Bound states of a waveguide link with two leads

· · · · · A ·
← B · C · D ·
· E F G H I J
· · K · · L ·
· · M · · · ·
N O P · · · ·
· ↓ · · · · ·

The lettered columns are 2, 3, 2, 3, 3, 2 and 3 wide, and the rows, from the top, 3, 2, 3, 3, 2 and 2 high. Each arrow continues its row or column to infinity. With hard walls, bound the eigenvalues λₙ of −∇² below the continuum.

Bounds are rounded outwards (lower ones down, upper ones up). Gaps and binding energies come from the printed numbers.

The leads are 2 and 3 wide, so the continuum's edge is π²/9 = 1.096623. Hersch's method gives each shared border its own number p, and adds p∫ψ² over that border to the energy on one side and −p∫ψ² on the other, which changes nothing in total. Each piece then separates into intervals with these Robin coefficients at their ends (∞ at walls), and λ₁ is at least the lowest piece's level. The table gives each interval's two coefficients and its ground state, with rounded constants and coordinates measured within the piece, and adds up the exact levels, each rounded down.

piece | x ends: ground state | y ends: ground state | level ≥
A | (∞, ∞): sin(πx/2) | (−1.3, ∞): sinh(1.30(3−y)) | 2.467 − 1.688 = 0.779
B | (1.31, ∞): sin(0.855(3−x)) | (−0.5, ∞): (2−y) | 0.730
C | (∞, ∞): sin(πx/3) | (−0.7, ∞): sinh(0.570(2−y)) | 1.096 − 0.326 = 0.770
D | (∞, ∞): sin(πx/2) | (−1.3, 1.3): exp(−1.3y) | 2.467 − 1.690 = 0.777
E | (∞, −0.1): sin(0.451x) | (∞, 0.5): sin(0.725y) | 0.203 + 0.525 = 0.728
F | (0.1, −0.1): exp(0.1x) | (1.3, ∞): sin(0.854(3−y)) | −0.010 + 0.728 = 0.718
G | (0.1, 0.5): cos(0.388x − 0.25) | (∞, 0.7): sin(0.770y) | 0.150 + 0.592 = 0.742
H | (−0.5, −0.1): cosh(0.555(3−x) − 0.18) | (∞, ∞): sin(πy/3) | −0.308 + 1.096 = 0.788
I | (0.1, 0.6): cos(0.522x − 0.19) | (1.3, 1.3): sin(0.713y + 0.50) | 0.272 + 0.508 = 0.780
J | (−0.6, ∞): sinh(0.560(3−x)) | (∞, ∞): sin(πy/3) | −0.314 + 1.096 = 0.782
K | (∞, ∞): sin(πx/2) | (1.3, −1.3): exp(1.3y) | 2.467 − 1.690 = 0.777
L | (∞, ∞): sin(πx/2) | (∞, −1.3): sinh(1.30y) | 2.467 − 1.688 = 0.779
M | (∞, ∞): sin(πx/2) | (0.7, −1.3): cosh(1.30y + 0.60) | 2.467 − 1.702 = 0.765
N | (∞, −1.3): sinh(1.28x) | (∞, ∞): sin(πy/2) | −1.651 + 2.467 = 0.816
O | (1.3, −0.6): sinh(0.587x + 0.49) | (0.6, ∞): sin(1.05(2−y)) | −0.345 + 1.093 = 0.748
P | (0.6, ∞): sin(1.05(2−x)) | (∞, −0.7): sinh(0.570y) | 1.093 − 0.326 = 0.767

The lead at O, with p = −0.6, has π²/9 − 0.6² ≥ 0.736 and the lead at B, with p = −1.31, has π²/4 − 1.31² ≥ 0.751. So λ₁ ≥ 0.718.

Cutting off a lead 1.5 widths down with a Robin wall of coefficient κ leaves a tail that costs at least its threshold minus κ². So λₙ is at least the smaller of that and the cut region's n-th level, which finite elements bound by Lehmann–Goerisch. The same functions, with tails that decay at the rate κ, give upper bounds. Binding is the edge minus the upper bound.

n | widest lead's κ | lower | upper | binding/edge | gap/binding
1 | 0.4878 | 0.858510 | 0.858565 | 21.7% | 0.023%
2 | 0.3351 | 0.984170 | 0.984266 | 10.2% | 0.085%
3 | 0.04022 | 1.094968 | 1.094990 | 0.15% | 1.3%

Neumann cuts at the arrows' tails (Robin ones in narrower leads) leave level 4 at or above 1.212, so exactly three levels lie below the edge. The maps give the trial probabilities in percent (uncertified), with the sign of ψ, or ± where both signs matter.

n = 1, with under 1% in the leads:
 ·  ·  ·  ·  · <1  ·
 ·  1  ·  6  · <1  ·
 · 10 21 48  9  3  1
 ·  ·  1  ·  · <1  ·
 ·  · <1  ·  ·  ·  ·
<1 <1 <1  ·  ·  ·  ·

n = 2, with under 1% in the leads:
  ·   ·   ·   ·   ·  <1   ·
  ·  −1   ·  <1   ·  +2   ·
  ·  −8  −6  ±1 +19 +47 +14
  ·   ·  <1   ·   ·  +2   ·
  ·   ·  <1   ·   ·   ·   ·
 <1  <1  <1   ·   ·   ·   ·

n = 3, with under 1% in the leads:
  ·   ·   ·   ·   ·  <1   ·
  · +10   ·  −4   ·  <1   ·
  · +40  +9 −22  ±4  +8  +3
  ·   ·  <1   ·   ·  <1   ·
  ·   ·  <1   ·   ·   ·   ·
 <1  <1  <1   ·   ·   ·   ·